The second heavy-hole miniband of a Ge/SiGe superlattice with six layers in 17.5 nm

At zero in-plane momentum, a heavy hole's envelope u(z) has H = −(d/dz) p (d/dz) + V, with p = (38.1/m) meV nm² for a relative mass m. These model layers repeat without end:

layer | material | d (nm) | V (meV) | m
1 | Si0.3Ge0.7 | 0.5 | 210 | 0.22
2 | Ge | 4 | 0 | 0.2
3 | Si0.3Ge0.7 | 1.5 | 210 | 0.22
4 | Ge | 5 | 0 | 0.2
5 | Si0.3Ge0.7 | 1.5 | 210 | 0.22
6 | Ge | 5 | 0 | 0.2

Enclose miniband 2 for all Bloch vectors, in meV.

All bounds are rounded outwards (lower ones down, upper ones up). Widths, gaps and percentages come from the printed bounds.

A free (Neumann) cut lets u jump, so it can only lower the levels. A hard (Dirichlet) one forces u = 0, and can only raise them. Neither leaves any dependence on the Bloch vector. Cutting all six interfaces leaves boxes with levels V + p(jπ/d)², from j = 0 if free and j = 1 if hard. Here p ≈ 173.18, 190.5, 173.18, 190.5, 173.18, 190.5 and pπ²/d² ≈ 6837, 118, 760, 75.2, 760, 75.2. Rounded outwards, the free levels start 0, 0, 0 and the hard ones 76, 76, 118.

Cutting through the middles of layers 1, 3 and 5 leaves three wells.

between layers | lowest free levels ≥ | lowest hard levels ≤
1 and 3 | 28.3, 145.8 | 76.9
3 and 5 | 29.6 | 46.6, 186.0
5 and 1 | 21.7, 107.9 | 53.2, 212.7

Sorted, these put miniband 2 in [28.3, 53.2] and miniband 3 above 29.6, which doesn't separate them.

Each level is certified by a count. A layer's solution with end values u and w gives ⟨H − E⟩ = a(u² + w²) − 2buw, where q = √(|E − V|/p), a = pq cot qd and b = pq/sin qd (hyperbolic if E < V). Adding these forms gives an exact Schur complement, a cyclic matrix in which neighbouring interfaces couple by −b (the last by +b if u is antiperiodic). So the levels below E number Σ ⌊qd/π⌋, over layers with E > V, plus that matrix's negative pivots (Wittrick–Williams).

By Floquet theory the bottom of miniband 2 is the second antiperiodic level. At E = 35, with p and q unrounded in the later columns:

layer | E − V | q | qd | a | b
1 | −175 | 1.0052 | 0.503 | 375.05 | 332.20
2 | 35 | 0.4286 | 1.715 | −11.82 | 82.51
3 | −175 | 1.0052 | 1.508 | 192.03 | 81.05
4 | 35 | 0.4286 | 2.143 | −52.61 | 97.14
5 | −175 | 1.0052 | 1.508 | 192.03 | 81.05
6 | 35 | 0.4286 | 2.143 | −52.61 | 97.14

From the interface before layer 1, the diagonal is 322.44, 363.23, 180.21, 139.42, 139.42, 139.42 and the corner entry 97.14. These rounded entries have pivots 322, 21.0, −144, 185, 88.4, 2.3, of the same signs as the exact ones, so the count is 0 + 1 = 1 and the bottom is above 35.

The top of miniband 2 is the second periodic level. At E = 39.3:

layer | E − V | q | qd | a | b
1 | −170.7 | 0.9928 | 0.496 | 374.36 | 332.54
2 | 39.3 | 0.4542 | 1.817 | −21.73 | 89.21
3 | −170.7 | 0.9928 | 1.489 | 190.37 | 81.72
4 | 39.3 | 0.4542 | 2.271 | −72.91 | 113.15
5 | −170.7 | 0.9928 | 1.489 | 190.37 | 81.72
6 | 39.3 | 0.4542 | 2.271 | −72.91 | 113.15

From the interface before layer 1, the diagonal is 301.45, 352.63, 168.64, 117.46, 117.46, 117.46 and the corner entry −113.15. These rounded entries have pivots 301, −14.2, 729, 108, −0.76, 392, of the same signs as the exact ones, so the count is 0 + 2 = 2 and the top is below 39.3.

Bisecting on the same count gives the levels for each choice of cut:

cut at | bottom ≥ | top ≤ | excess over the last row's width | time
every interface | 0 | 76 | 1692% | –
every barrier | 28.3 | 53.2 | 487% | 0.4 s
middle of layer 1 only | 30.3 | 48.7 | 334% | 88 ms on average
middle of layer 2 only | 34.43 | 39.95 | 30% | –
middle of layer 3 only | 33.47 | 41.69 | 94% | –
middle of layer 4 only | 34.9 | 55.7 | 391% | –
middle of layer 5 only | 32.88 | 40.97 | 91% | –
middle of layer 6 only | 31.6 | 45.9 | 237% | –
no cut | 35.02 | 39.26 | – | 89 ms

The free cut in layer 1 loses about 4.7 at the bottom. Adding γu² just after it and subtracting γu² just before it changes nothing in the uncut crystal, but makes the bound 34.82 at γ = 86, 35.02 at γ = 170 and 34.94 at γ = 350 meV nm. These γ are chosen from the uncut crystal's edge state, as about half, once and twice its p(du/dz)/u ≈ 173 there.

With no cut, the bottom is also at most 35.03 and the top at least 39.25, so the width lies in [4.22, 4.24]. Miniband 1 ends in [27.10, 27.11], so the gap below lies in [7.91, 7.93]. Miniband 3 starts in [55.73, 55.74], so the gap above lies in [16.47, 16.49].